Young-diagram inequalities for the SU(4) distorted diamond chain

For each n ∈ ℤ, the sites aₙ, bₙ and cₙ have four states (colours), P swaps two sites, and

H = Σₙ [2 [P(aₙ, bₙ) + P(cₙ, aₙ₊₁)] + P(bₙ, cₙ) + 4 [P(aₙ, cₙ) + P(bₙ, aₙ₊₁)]].

Bound the ground-state energy per cell, e, in exact rationals.

Bounds and percentage ranges are rounded outwards (lower ends down, upper ends up), but values after ≈ are rounded to the nearest. The gap and percentages come from the printed bounds.

Averaged over n, let x = ⟨P(aₙ, bₙ) + P(cₙ, aₙ₊₁)⟩/2, y = ⟨P(bₙ, cₙ)⟩ and z = ⟨P(aₙ, cₙ) + P(bₙ, aₙ₊₁)⟩/2, so that e = 4x + y + 8z. A block here is two groups of sites, with one coupling inside each and one between them. The sum P(A) of all swaps in a group equals Σ(column − row) over the boxes of its Young diagram, which has at most four rows and is written by row lengths. The swaps across are P(A; B) = P(A ∪ B) − P(A) − P(B), and α⊗β → γ gives the diagrams of A, B and A ∪ B. A block's lowest level, averaged over its images under the lattice's symmetries, is a linear inequality on the means, and a linear program combines these.

Single bonds give x ≥ −1, y ≥ −1 and z ≥ −1, so e ≥ −4 − 1 − 8 = −13. Such blocks of three or four gain nothing in x, y and z alone.

Blocks of up to five sites:
- 2P(a₁, b₁; c₁) − P(a₁, b₁) is least for [11]⊗[1] → [111], at 2(−3 + 1) − (−1) = −3, tied with [2]⊗[1] → [21], so −x + 2y + 2z ≥ −3.
- P(b₁, c₁, b₂, c₂; a₂) is least for [211]⊗[1] → [2111], at −5 + 2 = −3, so x + z ≥ −3/2 (the last optimum had −2).
Then e = (1/2)(−x + 2y + 2z) + (9/2)(x + z) + (5/2)z ≥ −3/2 − 27/4 − 5/2 = −43/4 = −10.75. An optimal point is x = −1/2, y = −3/4, z = −1. Such blocks of six gain nothing in x, y and z alone.

Bring in the uncoupled p = ⟨P(bₙ, cₙ₊₁)⟩, which must cancel in the end:
- P(a₁, c₁, a₂, c₂; b₁) is least for [211]⊗[1] → [2111], at −5 + 2 = −3, so x + y + z + p ≥ −3.
- 2P(b₁, c₂; a₂) − P(b₁, c₂) is least for [11]⊗[1] → [111], at 2(−3 + 1) − (−1) = −3, tied with [2]⊗[1] → [21], so 4z − p ≥ −3.
Then e = (x + y + z + p) + 3(x + z) + (4z − p) ≥ −3 − 9/2 − 3 = −21/2 = −10.5. An optimal point is x = −1/2, y = −1/2, z = −1, p = −1.

Bring in the uncoupled q = ⟨P(aₙ, aₙ₊₁)⟩, r = ⟨P(bₙ, bₙ₊₁) + P(cₙ, cₙ₊₁)⟩/2 and t = ⟨P(aₙ, cₙ₊₁) + P(bₙ, aₙ₊₂)⟩/2, which must cancel in the end:
- P(a₁, c₁, b₂, c₂; b₁, a₂) is least for [211]⊗[2] → [2211], at −5 + 2 − 1 = −4, tied with [22]⊗[11] → [2211], [22]⊗[2] → [222] and [31]⊗[11] → [3111], so 3x + y + z + p + q + r ≥ −4.
- 3P(a₁, a₂, c₂; b₁) − P(a₁, a₂, c₂) is least for [111]⊗[1] → [1111], at 3(−6 + 3) − (−3) = −6, tied with [21]⊗[1] → [211] and [3]⊗[1] → [31], so 3x + 2z + 3p − q − t ≥ −6.
- 2P(a₁, a₂; b₁) − P(a₁, a₂) is least for [11]⊗[1] → [111], at 2(−3 + 1) − (−1) = −3, tied with [2]⊗[1] → [21], so 2x + 2z − q ≥ −3.
- 2P(b₁, c₁, c₂; a₁, a₂) − P(a₁, a₂) is least for [111]⊗[2] → [2111], at 2(−5 + 3 − 1) − 1 = −7, tied with [21]⊗[11] → [2111] and [21]⊗[2] → [221], so 4x + 6z − q + 2t ≥ −7.
- 2P(b₁, b₂; a₂) − P(b₁, b₂) is least for [11]⊗[1] → [111], at 2(−3 + 1) − (−1) = −3, tied with [2]⊗[1] → [21], so 2x + 2z − r ≥ −3.
- 2P(c₁, c₂; b₁) − P(c₁, c₂) is least for [11]⊗[1] → [111], at 2(−3 + 1) − (−1) = −3, tied with [2]⊗[1] → [21], so 2y + 2p − r ≥ −3.
Then e = (3/5)(3x + y + z + p + q + r) + (1/10)(3x + 2z + 3p − q − t) + (9/20)(2x + 2z − q) + (1/20)(4x + 6z − q + 2t) + (2/5)(2x + 2z − r) + (1/5)(2y + 2p − r) + (13/10)(4z − p) ≥ −12/5 − 3/5 − 27/20 − 7/20 − 6/5 − 3/5 − 39/10 = −52/5 = −10.4. An optimal point is x = −14/25, y = −4/5, z = −23/25, p = −17/25, q = 1/25, r = 1/25, t = 2/5.

All two-group blocks of up to six among seven consecutive sites (ordered a₁, b₁, c₁, a₂, …), with 12 unknowns, give e ≥ −1361/133 ≈ −10.2331 from 9 inequalities, a separate certificate that is not printed. The uncoupled p, q, r and t were picked with hindsight, by trying subsets of the means in this program's certificate.

From above, take products of antisymmetrized blocks. A swap is −1 inside one, and between blocks its mean is the chance of equal colours. Periods of 1, 2, 3 and 4 cells were searched.
- Single sites, repeated every cell: give colour 1 to a₁, colour 2 to b₁ and colour 3 to c₁. Then x = 0, y = 0 and z = 0, so e ≤ 0.
- Pairs, repeated every four cells: antisymmetrize a₁c₁ in colours {1, 2}, b₁a₂ in colours {3, 4}, b₂c₂ in colours {1, 2}, a₃c₃ in colours {3, 4}, b₃a₄ in colours {1, 2} and b₄c₄ in colours {3, 4}. Then x = 0, y = (2×0 − 2×1)/4 = −1/2 and z = (−4×1 + 4×0)/8 = −1/2, so e ≤ −9/2 = −4.5.
- Up to four sites, repeated every four cells: antisymmetrize a₁b₁c₁a₂ in a singlet, b₂c₂a₃c₃ in a singlet and b₃a₄b₄c₄ in a singlet. Then x = (−4×1 + 4×1/4)/8 = −3/8, y = (−3×1 + 1/4)/4 = −11/16 and z = (−6×1 + 2×1/4)/8 = −11/16, so e ≤ −123/16 = −7.6875.

Numerically, weighted clusters of 8 sites certify e ≥ −9.701 (1 s for the best cluster tried), and a matrix-product state of bond dimension 32 certifies e ≤ −8.833 (6 s). The gap between the rational bounds −1361/133 (from all two-group blocks) and −123/16 is 2.5456, about 21% of the best upper bound's depth below the infinite-temperature energy of 3.25. By the numerical bounds, the rational lower bound's own error is 20 to 56% of that gap.

The matrix-product state has x = −0.405, y = −0.816, z = −0.800, p = −0.294, q = 0.112, r = 0.193 and t = 0.394 (uncertified).

With coupling J on the z bonds, e = 4x + y + 2Jz. Keep to coupled pairs. Other blocks then matter too:
- 2P(a₁, c₁; b₁) − P(a₁, c₁) is least for [11]⊗[1] → [111], at 2(−3 + 1) − (−1) = −3, tied with [2]⊗[1] → [21], so 2x + 2y − z ≥ −3.

J | optimal x, y, z | e ≥
0 to 5/4 | −1, −3/4, −1/2 | −19/4 − J
5/4 to 2 | −5/6, −1, −2/3 | −13/3 − (4/3)J
2 to 11/4 | −2/3, −1, −5/6 | −11/3 − (5/3)J
11/4 to 8 | −1/2, −3/4, −1 | −11/4 − 2J